TM gap above band 3 of a hexagonal photonic crystal of round rods, with plane group p31m

Light in the plane of an infinite crystal obeys −∇²E = (2πν)² εE, for the field perpendicular to the plane, where ν is 1 over the vacuum wavelength. The cell is spanned by two unit vectors 120° apart. With centres in fractional coordinates, ε = 16 in discs of radius 0.08 centred at (0, 2/3), (1/3, 1/3) and (2/3, 0); ε = 16 in discs of radius 0.04 centred at (0, 1/4), (1/4, 0) and (3/4, 3/4); and ε = 1 elsewhere. Bound max ν₃(k) and min ν₄(k) over the Brillouin zone.

Bounds, including that on |k|, are rounded outwards (lower ones down, upper ones up). So are the percentages that bound gap/midgap, which come from the printed bounds on ν.

Wave vectors are listed in the reciprocal basis, so exp(2πi G·r) is periodic for integers G = (h, j), and |G|² = (4/3)[h² + hj + j²]. The discs fill f = 3×π×0.08²/(√3/2) ≈ 0.06965 and 3×π×0.04²/(√3/2) ≈ 0.01741 of the cell. So ε has mean 2.306 and Fourier coefficients 15 × Σ f F S, where F = 2J₁(x)/x at x = 2π|G| × radius, and S is the mean of exp(−2πi G·r) over the centres. These are the first few, with each entry calculated from unrounded values:

G | G² | x | F | S | coefficient
(1, 0) | 4/3 | 0.58, 0.29 | 0.958, 0.990 | 0, 0.333 | 0.086
(1, 1) | 4 | 1.01, 0.50 | 0.879, 0.969 | −0.5 + 0.866i, −0.333 − 0.667i | −0.543 + 0.627i
(2, 0) | 16/3 | 1.16, 0.58 | 0.841, 0.958 | 0, −0.333 | −0.083
(2, 1) | 28/3 | 1.54, 0.77 | 0.733, 0.928 | 0, −0.333 − 0.667i | −0.081 − 0.162i
(3, 0) | 12 | 1.74, 0.87 | 0.666, 0.908 | 1, 0.333 | 0.775
(2, 2) | 16 | 2.01, 1.01 | 0.573, 0.879 | −0.5 − 0.866i, −0.333 | −0.376 − 0.518i
(3, 1) | 52/3 | 2.09, 1.05 | 0.544, 0.869 | 0, 0.333 | 0.076

Write [g] for a function's matrix in the kept plane waves. Ritz's method, with [ε], gives upper bounds. By Cauchy–Schwarz, multiplication by a positive g is at least the operator that is [1/g]⁻¹ on those waves and 0 on the rest. Apply that to g = c − ε, with a constant c > 16. The omitted waves then decouple and see ε = c. So replacing [ε] by c − [1/g]⁻¹ gives lower bounds, so long as each omitted wave has |k + G|² ≥ cν².

Symmetry and time reversal leave 1/12 of the zone, a triangle with corners Γ = (0, 0), M = (1/2, 0) and K = (1/3, 1/3). There |k| ≤ 0.667, so c = (least omitted |G| − 0.667)²/0.84², rounded down, serves up to ν = 0.84. Where a coarse search puts the edges:

waves | next G² | c | ν₃ at Γ | ν₄ at M | time
13 | 16/3 | 3.82 | ≤ 0.581, no lower bound | ≤ 0.807, no lower bound | 4 ms
43 | 52/3 | 17.3 | [0.414, 0.530] | [0.493, 0.771] | 12 ms
121 | 48 | 55.5 | [0.5076, 0.5163] | [0.719, 0.749] | 53 ms
349 | 388/3 | 162 | [0.5140, 0.5159] | [0.7376, 0.7413] | 0.7 s

With 349 waves, the symmetry points and corners have:

k | vacuum ν² | ν₃ | ν₄
Γ | 0, 4/3 (×6) | [0.514, 0.516] | [0.778, 0.783]
M | 1/3 (×2), 1 (×2) | [0.490, 0.493] | [0.737, 0.742]
K | 4/9 (×3), 16/9 (×3) | [0.405, 0.407] | [0.751, 0.755]

The quadratic form is convex in k. So on a triangle, the top Ritz value in the centre's three lowest states is greatest at a corner, and bounds ν₃ from above. Five triangles give ν₃ ≤ 0.5213:

corners | its ν there
Γ, (1/8, 0), (1/12, 1/12) | 0.5213, 0.5124, 0.5107
(1/12, 1/12), (1/4, 0), (1/6, 1/6) | 0.5142, 0.5082, 0.4899
(1/8, 0), (1/4, 0), (1/12, 1/12) | 0.5124, 0.5046, 0.5107
(1/6, 1/6), M, K | 0.5027, 0.5185, 0.4262
(1/4, 0), M, (1/6, 1/6) | 0.5068, 0.4977, 0.4942

For ν₄, take the lower-bound form, replace it by its tangent in k at the centre, and add a large penalty, of rank three, on its own three lowest states there. The least eigenvalue is then at most ν₄², and concave in k, so it's least at a corner. Five triangles give ν₄ ≥ 0.7245:

corners | its ν there
Γ, (1/4, 0), (1/6, 1/6) | 0.7623, 0.7481, 0.7425
(1/6, 1/6), (1/3, 1/12), K | 0.7445, 0.7359, 0.7388
(1/4, 0), M, (1/6, 1/6) | 0.7480, 0.7245, 0.7430
(1/3, 1/12), (5/12, 1/6), K | 0.7331, 0.7438, 0.7441
(1/3, 1/12), M, (5/12, 1/6) | 0.7409, 0.7314, 0.7396

Now bisect the worst cell repeatedly, each half keeping its parent's bound if that is better.

triangles | max ν₃ ≤ | min ν₄ ≥ | gap/midgap ≥ | time
1 + 1 | 0.6050 | 0.7127 | 16.3% | 0.3 s
5 + 5 | 0.5213 | 0.7245 | 32.6% | 1.7 s
20 + 20 | 0.5159 | 0.7372 | 35.3% | 6.7 s
20 + 80 | 0.5159 | 0.7376 | 35.3% | 26 s

So 0.5159 < ν < 0.7376 has no TM mode. Conversely ν₃ ≥ 0.5140 at Γ and ν₄ ≤ 0.7413 at M, which encloses both edges and limits the ratio to 36.3%. Before rounding, the cutoff's uncertainty in those two levels makes up nearly all of the enclosures' combined width. Those two Ritz states hold 90% and 63% of their electric energy where ε = 16.

TE modes fill this gap: band 1 runs from 0 at Γ to above 0.59 at K and band 2 runs from below 0.537 at M to above 0.839 at Γ.

With 151 waves and other sizes:

radius | max ν₃ | min ν₄
0.065, 0.025 | [0.573, 0.589] | [0.846, 0.884]
0.075, 0.035 | [0.525, 0.538] | [0.754, 0.792]
0.085, 0.045 | [0.485, 0.498] | [0.676, 0.704]
0.095, 0.055 | [0.453, 0.464] | [0.611, 0.631]

Raising ε anywhere lowers every frequency, so 0.589 < ν < 0.611 stays free of TM modes even if each radius errs independently by up to 0.015.